A Schur complement for Rydberg atoms with blockade on an open chain of four sites

The bonds ⟨ij⟩ are 1–2, 2–3, 3–4. Each atom is 0 or 1 (excited, at energy δ), and bonded atoms are never both excited. Each allowed flip has amplitude −g. Enclose the lowest eigenvalue E₀ for
  (a) g = 1; δ = −4 on sites 1, 4 and −3 elsewhere
  (b) g = 1 on sites 1, 4 and 3 elsewhere; δ = −1 on sites 1, 4 and −4 elsewhere
  (c) g = 2 on sites 1, 4 and 3 elsewhere; δ = 4 on sites 1, 4 and −3 elsewhere
  (d) g = 1; δ = −4 on sites 1, 4 and 1 elsewhere

Bounds, including intermediate ones, are rounded outwards (lower ones down, upper ones up). Percentages come from the rounded numbers as printed.

(a) No off-diagonal element is positive, so by Perron–Frobenius some ground state is nonnegative and has every symmetry. Up to the site permutation (1 4)(2 3), the amplitudes (with their weights) are ψ₁ on 0000 (1), ψ₂ on 1000 (2), ψ₃ on 0100 (2), ψ₄ on 1010 (2), ψ₅ on 1001 (1). The weight w counts the configurations that share an amplitude. H is symmetric for the squared norm Σ wψ², and ⟨H⟩ = Σ wψ(Hψ)/Σ wψ². On the amplitudes, H acts as
  (Hψ)₁ = −2ψ₂ − 2ψ₃
  (Hψ)₂ = −ψ₁ − 4ψ₂ − ψ₄ − ψ₅
  (Hψ)₃ = −ψ₁ − 3ψ₃ − ψ₄
  (Hψ)₄ = −ψ₂ − ψ₃ − 7ψ₄
  (Hψ)₅ = −2ψ₂ − 8ψ₅

Single out ψ₅, which has the lowest diagonal entry. Call its index a, and write Hₐₖ for the coefficient of ψₖ in (Hψ)ₐ. The block Q of the other amplitudes has no positive off-diagonal element. So for any positive vector u, it exceeds the diagonal matrix of the ratios dₖ = (Qu)ₖ/uₖ by a sum of squares. Eliminating those amplitudes then proves H ≥ E, if E is below every dₖ and Σₖ HₐₖHₖₐ/(dₖ − E) ≤ Hₐₐ − E. With u = (1, 2, 1, 2) the ratios are −6, −11/2, −6, −17/2, and E = −8.64 passes:
  2/(−11/2 + 8.64) ≤ 0.6370 ≤ −8 + 8.64 = 0.64.

For an upper bound, ψ = (2, 7, 1, 5, 24) has Hψ = (−16, −59, −10, −43, −206) and ⟨H⟩ = (−32 − 826 − 20 − 430 − 4944)/(4 + 98 + 2 + 50 + 576) = −3126/365 ≤ −8.5643. Second-order perturbation theory, Hₐₐ − Σₖ HₐₖHₖₐ/(Hₖₖ − Hₐₐ), gives −8 − 1/2 = −8.5, provably too high.

Hence −8.64 ≤ E₀ ≤ −8.5643, a gap of 13% of the trial energy's depth below the best unsymmetrized configuration (at −8). Numerically (uncertified) E₀ ≈ −8.5662, so the lower bound has 97% of the slack.

(b) Now
  (Hψ)₁ = −2ψ₂ − 6ψ₃
  (Hψ)₂ = −ψ₁ − ψ₂ − 3ψ₄ − ψ₅
  (Hψ)₃ = −3ψ₁ − 4ψ₃ − ψ₄
  (Hψ)₄ = −3ψ₂ − ψ₃ − 5ψ₄
  (Hψ)₅ = −2ψ₂ − 2ψ₅

Single out ψ₄. With u = (3, 2, 3, 1) the ratios are −22/3, −3, −7, −6, and E = −7.92 passes:
  9/(−3 + 7.92) + 1/(−7 + 7.92) ≤ 2.9163 ≤ −5 + 7.92 = 2.92.

With u = (26, 17, 28, 6) the ratios are −101/13, −49/17, −95/14, −23/3, and E = −7.81 passes:
  9/(−49/17 + 7.81) + 1/(−95/14 + 7.81) ≤ 2.8028 ≤ −5 + 7.81 = 2.81.

For an upper bound, ψ = (9, 6, 10, 10, 2) has Hψ = (−72, −47, −77, −78, −16) and ⟨H⟩ = (−648 − 564 − 1540 − 1560 − 32)/(81 + 72 + 200 + 200 + 4) = −4344/557 ≤ −7.7989. Second-order perturbation theory gives −5 − 9/4 − 1 = −8.25, provably too low.

Hence −7.81 ≤ E₀ ≤ −7.7989, a gap of 0.40% of the trial energy's depth below the best unsymmetrized configuration (at −5). Numerically E₀ ≈ −7.8000, so the lower bound has 90% of the slack.

(c) Now
  (Hψ)₁ = −4ψ₂ − 6ψ₃
  (Hψ)₂ = −2ψ₁ + 4ψ₂ − 3ψ₄ − 2ψ₅
  (Hψ)₃ = −3ψ₁ − 3ψ₃ − 2ψ₄
  (Hψ)₄ = −3ψ₂ − 2ψ₃ + ψ₄
  (Hψ)₅ = −4ψ₂ + 8ψ₅

Single out ψ₃. With u = (1, …, 1) the ratios are −4, −3, −2, 4, and E = −8.1 passes:
  18/(−4 + 8.1) + 4/(−2 + 8.1) ≤ 5.0460 ≤ −3 + 8.1 = 5.1.

With u = (11, 4, 4, 2) the ratios are −16/11, −11/2, −2, 0, and E = −7.03 passes:
  18/(−16/11 + 7.03) + 4/(−2 + 7.03) ≤ 4.0237 ≤ −3 + 7.03 = 4.03.

For an upper bound, ψ = (14, 4, 13, 5, 1) has Hψ = (−94, −29, −91, −33, −8) and ⟨H⟩ = (−1316 − 232 − 2366 − 330 − 8)/(196 + 32 + 338 + 50 + 1) = −4252/617 ≤ −6.8914. Second-order perturbation theory gives −3 − 6 − 1 = −10, provably too low.

Hence −7.03 ≤ E₀ ≤ −6.8914, a gap of 3.6% of the trial energy's depth below the best unsymmetrized configuration (at −3). Numerically E₀ ≈ −6.8940, so the lower bound has 98% of the slack.

(d) Now
  (Hψ)₁ = −2ψ₂ − 2ψ₃
  (Hψ)₂ = −ψ₁ − 4ψ₂ − ψ₄ − ψ₅
  (Hψ)₃ = −ψ₁ + ψ₃ − ψ₄
  (Hψ)₄ = −ψ₂ − ψ₃ − 3ψ₄
  (Hψ)₅ = −2ψ₂ − 8ψ₅

Single out ψ₅. With u = (1, …, 1) the ratios are −4, −6, −1, −5, and E = −8.74 passes:
  2/(−6 + 8.74) ≤ 0.7300 ≤ −8 + 8.74 = 0.74.

With u = (1, 3, 1, 1) the ratios are −8, −14/3, −1, −7, and E = −8.52 passes:
  2/(−14/3 + 8.52) ≤ 0.5191 ≤ −8 + 8.52 = 0.52.

For an upper bound, ψ = (1, 5, 0, 1, 20) has Hψ = (−10, −42, −2, −8, −170) and ⟨H⟩ = (−10 − 420 − 16 − 3400)/(1 + 50 + 2 + 400) = −1282/151 ≤ −8.4900. Second-order perturbation theory gives −8 − 1/2 = −8.5, within the bounds.

Hence −8.52 ≤ E₀ ≤ −8.4900, a gap of 6.1% of the trial energy's depth below the best unsymmetrized configuration (at −8). Numerically E₀ ≈ −8.4931, so the lower bound has 90% of the slack.